Ising model on the honeycomb lattice, with J₁, J₂, J₃, J₄, J₅ and J₆

The infinite honeycomb lattice consists of the integer points (x, y) with x − y not divisible by 3, with metric R² = x² + xy + y². Each site has a spin σ = ±1, and H = Σ J σᵢσⱼ, counting each pair once, with couplings labelled by symmetry class.

class | R² | example | pairs per site
1 | 1 | (1,0) to (0,1) | 3/2
2 | 3 | (2,0) to (0,1) | 3
3 | 4 | (−1,0) to (1,0) | 3/2
4 | 7 | (−2,0) to (0,1) | 3
5 | 9 | (−2,0) to (1,0) | 3
6 | 12 | (−2,0) to (0,2) | 3

Bound the ground-state energy per site, E₀, for (J₁, J₂, J₃, J₄, J₅, J₆) = (8, 6, −3, −4, −2, 2), (5, 3, −1, 2, 3, 4), (−8, 2, 2, 1, 1, 1) and (6, 3, 1, 1, 2, 1).

With spatial averages C = ⟨σᵢσⱼ⟩, the energy per site is E = (3/2)J₁C₁ + 3J₂C₂ + (3/2)J₃C₃ + 3J₄C₄ + 3J₅C₅ + 3J₆C₆. An inequality that holds in every state of a small cluster can be averaged over all the cluster's symmetry images. That makes it a linear constraint on these moments in any configuration, periodic or not. Below, a, b, c, … are the values on a cluster's sites, in order, and brackets give the classes of their pairs. Each step adds a constraint that the last optimum violates, and minimizes E again. The steps were picked from a wider search, with the final certificate known.

For (8, 6, −3, −4, −2, 2), E = 12C₁ + 18C₂ − (9/2)C₃ − 12C₄ − 6C₅ + 6C₆. Term by term, E ≥ −117/2 at the moments (C₁, C₂, C₃, C₄, C₅, C₆) = (−1, −1, 1, 1, 1, −1).
On the triangle a (1,0), b (3,1), c (0,2) [ac in class 2; ab, bc in 4], ⟨(a−b+c)²⟩ = 3 + 2C₂ − 4C₄ ≥ 1, as the sum is odd, so L₁ = 1 + C₂ − 2C₄ ≥ 0. It was −2 at the last optimum; now linear programming gives E ≥ −93/2 at (−1, −1, 1, 0, 1, −1).
On the triangle a (1,0), b (2,0), c (0,1) [ab, ac in 1; bc in 2], (a+b+c)² ≥ 1 gives L₂ = 1 + 2C₁ + C₂ ≥ 0. It was −2; now E ≥ −69/2 at (0, −1, 1, 0, 1, −1).
On (−1,0), (1,0), (0,2) [bc in 2; ab in 3; ac in 4], (b+c−a)² ≥ 1 gives L₃ = 1 + C₂ − C₃ − C₄ ≥ 0. It was −1; now E ≥ −30 at (0, −1, 0, 0, 1, −1).
On (2,−2), (−2,0), (0,2) [all pairs in class 6], (a+b+c)² ≥ 1 gives L₄ = 1 + 3C₆ ≥ 0. It was −2; now E ≥ −26 at (0, −1, 0, 0, 1, −1/3).
On (2,0), (0,1), (1,2) [all pairs in class 2], (a+b+c)² ≥ 1 gives L₅ = 1 + 3C₂ ≥ 0. It was −2; now E ≥ −47/2 at (−1/3, −1/3, 1/3, 1/3, 1, −1/3).
On (−2,0), (1,0), (0,1) [bc in 1; ac in 4; ab in 5], (b+c−a)² ≥ 1 gives L₆ = 1 + C₁ − C₄ − C₅ ≥ 0. It was −2/3; now E ≥ −39/2 at (−1/3, −1/3, 1/3, 1/3, 1/3, −1/3).
The certificate is E + 39/2 = (3/4)L₁ + 3L₂ + (9/2)L₃ + 2L₄ + (13/4)L₅ + 6L₆, in which no term is negative. From above, a search of periodic cells suggests σ = −1 only where 4x − y ≡ 1, 2, 4, 11 mod 12 (8-site cell). Per cell 8 of 12, 16 of 24, 4 of 12, 8 of 24, 8 of 24 and 16 of 24 pairs are antiparallel, which matches the optimum, so E₀ = −39/2.
Relative to the ordering energy (a uniformly random configuration’s energy minus this one’s), 39/2, the gap went 200%, 138%, 77%, 54%, 33%, 21%, 0, and dropping one constraint reopens it to 5.1% (L₁), 21% (L₂), 15% (L₃), 21% (L₄), 33% (L₅) or 21% (L₆). For general couplings the multipliers are (3J₃ − 6J₄ + 6J₅)/4 on L₁, (3J₁ + 6J₅)/4 on L₂, −3J₃/2 on L₃, J₆ on L₄, (4J₂ + J₃ + 2J₄ − J₁ − 4J₅)/4 on L₅ and −3J₅ on L₆. Varying J₅ alone, the proof holds for −5/2 ≤ J₅ ≤ 0.

For (5, 3, −1, 2, 3, 4), E = (15/2)C₁ + 9C₂ − (3/2)C₃ + 6C₄ + 9C₅ + 12C₆. With L₁ to L₆, E ≥ −26 at (−1/3, −1/3, 1, −1, −1, −1/3).
On (0,1), (3,1), (0,4) [all pairs in class 5], (a+b+c)² ≥ 1 gives L₇ = 1 + 3C₅ ≥ 0. It was −2; now E ≥ −20 at (−1/3, −1/3, 1, −1, −1/3, −1/3).
On the sites of L₁, (a+b+c)² ≥ 1 gives L₈ = 1 + C₂ + 2C₄ ≥ 0. It was −4/3; now E ≥ −16 at (−1/3, −1/3, 1, −1/3, −1/3, −1/3).
On (−1,0), (1,0), (1,2) [ab, bc in 3; ac in 6], (a−b+c)² ≥ 1 gives L₉ = 1 − 2C₃ + C₆ ≥ 0. It was −4/3; now E ≥ −15 at (−1/3, −1/3, 1/3, −1/3, −1/3, −1/3).
On a (2,−2), b (−2,0), c (1,0), d (0,1), e (0,2) [cd, de in 1; ac, ce in 2; ad, bd in 4; bc in 5; ab, ae, be in 6], ⟨(a+b+c+d+e)²⟩ = 5 + 4C₁ + 4C₂ + 4C₄ + 2C₅ + 6C₆ ≥ 1, so L₁₀ = 2 + 2C₁ + 2C₂ + 2C₄ + C₅ + 3C₆ ≥ 0. It was −4/3; now E ≥ −11 at (−1/3, −1/3, 1/3, 1/3, −1/3, −1/3).
On a (0,−1), b (−2,0), c (1,0), d (−3,2), e (0,2) [ab, ac, bd, ce in 2; ad, ae, bc, de in 5; be, cd in 6], ⟨(a+b+c+d+e)²⟩ = 5 + 8C₂ + 8C₅ + 4C₆ ≥ 1, so L₁₁ = 1 + 2C₂ + 2C₅ + C₆ ≥ 0. It was −2/3; now E ≥ −41/4 at (−1/2, 0, 1/3, 1/6, −1/3, −1/3).
On a (−1,0), b (1,0), c (0,1), d (−3,2), e (0,2) [bc, ce in 1; ac, be in 2; ab, ad in 3; ae, cd in 4; de in 5; bd in 6], ⟨(b+c+d+e−a)²⟩ = 5 + 4C₁ − 4C₃ + 2C₅ + 2C₆ ≥ 1, so L₁₂ = 2 + 2C₁ − 2C₃ + C₅ + C₆ ≥ 0. It was −1/3; now E ≥ −10 at (−1/2, 0, 1/6, 1/6, −1/3, −1/3).
The certificate is E + 10 = (1/4)L₄ + (3/4)L₇ + 3L₁₀ + (3/2)L₁₁ + (3/4)L₁₂. Take σ = −1 only where 4x + y ≡ 0, 1, 3, 6 mod 8 (16-site cell). Per cell 16 of 24, 24 of 48, 8 of 24, 24 of 48, 32 of 48 and 32 of 48 pairs are antiparallel, and the moments are (−1/3, 0, 1/3, 0, −1/3, −1/3), so E₀ = −10.
Relative to the ordering energy, 10, the gap went 160%, 100%, 60%, 50%, 10%, 2.5%, 0, and dropping one constraint reopens it to 5.0% (L₄), 15% (L₇), 40% (L₁₀), 10% (L₁₁) or 2.5% (L₁₂). The simpler choice of σ = −1 only where x − y ≡ 1, 4, 8, 11 mod 12 (8-site cell) has moments (−2/3, 1/3, 0, 0, −1/3, −1/3), so the certificate's nonzero term is L₁₁ = 2/3, and it lies (3/2)·(2/3) = 1 above the lower bound.

For (−8, 2, 2, 1, 1, 1), E = −12C₁ + 6C₂ + 3C₃ + 3C₄ + 3C₅ + 3C₆. With L₁ to L₁₂, E ≥ −19 at (1, −1/3, −1, −1/3, 0, −1/3).
On the sites of L₂, (b+c−a)² ≥ 1 gives L₁₃ = 1 − 2C₁ + C₂ ≥ 0. It was −4/3; now E ≥ −14 at (1, 1, −1, −1, −1/3, −1/3).
On (1,−1), (−2,0), (0,2) [ab, ac in 4; bc in 6], (a+b+c)² ≥ 1 gives L₁₄ = 1 + 2C₄ + C₆ ≥ 0. It was −4/3; now E ≥ −12 at (1, 1, −1, −1/3, −1/3, −1/3).
On the sites of L₉, (a+b+c)² ≥ 1 gives L₁₅ = 1 + 2C₃ + C₆ ≥ 0. It was −4/3; now E ≥ −10 at (1, 1, −1, −1, −1/3, 1).
On the sites of L₁₂, ⟨(a+b−c+d+e)²⟩ = 5 − 4C₁ + 4C₃ + 2C₅ + 2C₆ ≥ 1, so L₁₆ = 2 − 2C₁ + 2C₃ + C₅ + C₆ ≥ 0. It was −4/3; now E ≥ −29/3 at (4/9, −1/9, −1/3, −4/9, −1/3, −1/9).
On a (0,−1), b (−2,0), c (1,0), d (−2,2), e (0,2) [ab, ac, ce in 2; bd, de in 3; ad, cd in 4; ae, bc in 5; be in 6], ⟨(a+b+c+d+e)²⟩ = 5 + 6C₂ + 4C₃ + 4C₄ + 4C₅ + 2C₆ ≥ 1, so L₁₇ = 2 + 3C₂ + 2C₃ + 2C₄ + 2C₅ + C₆ ≥ 0. It was −2/3; now E ≥ −19/2 at (1/2, 0, −1/6, −1/3, −1/3, −1/3).
The certificate is E + 19/2 = (1/4)L₇ + (1/4)L₁₁ + (19/4)L₁₃ + (5/4)L₁₄ + (5/4)L₁₆ + (1/4)L₁₇. Take σ = −1 only where 4x − y ≡ 1, 2, 4, 5, 7, 8, 10, 11 mod 24 (16-site cell). Per cell 6 of 24, 24 of 48, 14 of 24, 32 of 48, 32 of 48 and 32 of 48 pairs are antiparallel, which matches the optimum, so E₀ = −19/2.
Relative to the ordering energy, 19/2, the gap went 100%, 47%, 26%, 5.3%, 1.8%, 0, and dropping one constraint reopens it to 5.3% (L₇), 63% (L₁₃), 5.3% (L₁₄), 5.3% (L₁₆) or 1.8% (L₁₇). Dropping just L₁₁ costs nothing. As C₆ = −1/3 − (1/3)L₇ + (2/3)L₁₁ − (1/3)L₁₃ + (1/3)L₁₄ + (1/3)L₁₆ − (1/3)L₁₇, any configuration within ε of E₀ has −1/3 − (4/3)ε ≤ C₆ ≤ −1/3 + (8/3)ε.

For (6, 3, 1, 1, 2, 1), E = 9C₁ + 9C₂ + (3/2)C₃ + 3C₄ + 6C₅ + 3C₆. With L₁ to L₁₇, E ≥ −25/3 at (−7/18, −2/9, 0, −7/18, −1/3, 1/9).
On a (3,−1), b (1,0), c (2,0), d (−1,1), e (0,1), f (2,1), g (0,2), k (1,2), l (1,3) [ac, bc, be, cf, de, eg, fk, gk, kl in 1; ab, af, bd, bf, bg, ce, ck, dg, ek, fg, fl, gl in 2; bk, cg, ef in 3; ae, ak, cd, cl, dk, el in 4; ag, bl, df in 5; ad, al, dl in 6], ⟨(a+b+c+d+e+f+g+k+l)²⟩ = 9 + 18C₁ + 24C₂ + 6C₃ + 12C₄ + 6C₅ + 6C₆ ≥ 1, so L₁₈ = 4 + 9C₁ + 12C₂ + 3C₃ + 6C₄ + 3C₅ + 3C₆ ≥ 0. It was −31/6; now E ≥ −25/4 at (−1/2, 0, −1/6, 1/2, −1/3, −1/3).
The certificate is E + 25/4 = (9/4)L₂ + (3/8)L₄ + (5/4)L₇ + (3/8)L₁₁ + (1/2)L₁₈. Take σ = −1 only where 4x − y ≡ 1, 2, 4, 8, 10, 11, 17, 19 mod 24 (16-site cell). Per cell 18 of 24, 24 of 48, 10 of 24, 16 of 48, 32 of 48 and 32 of 48 pairs are antiparallel, and the moments are (−1/2, 0, 1/6, 1/3, −1/3, −1/3), so E₀ = −25/4.
Relative to the ordering energy, 25/4, the gap went 33%, 0, and dropping one constraint reopens it to 12% (L₂), 4.6% (L₄), 38% (L₇), 1.3% (L₁₁) or 33% (L₁₈). The simpler choice of σ = −1 only at (0,−1), (2,0), (−1,1), (0,1), (1,2), (1,3), with periods (3,−3), (3,3) (12-site cell) has moments (−5/9, 1/9, −1/9, 1/3, −1/3, −1/3), so the certificate's nonzero term is L₁₁ = 2/9, and it lies (3/8)·(2/9) = 1/12 above the lower bound.

The searches whose results were kept took 0.9 s.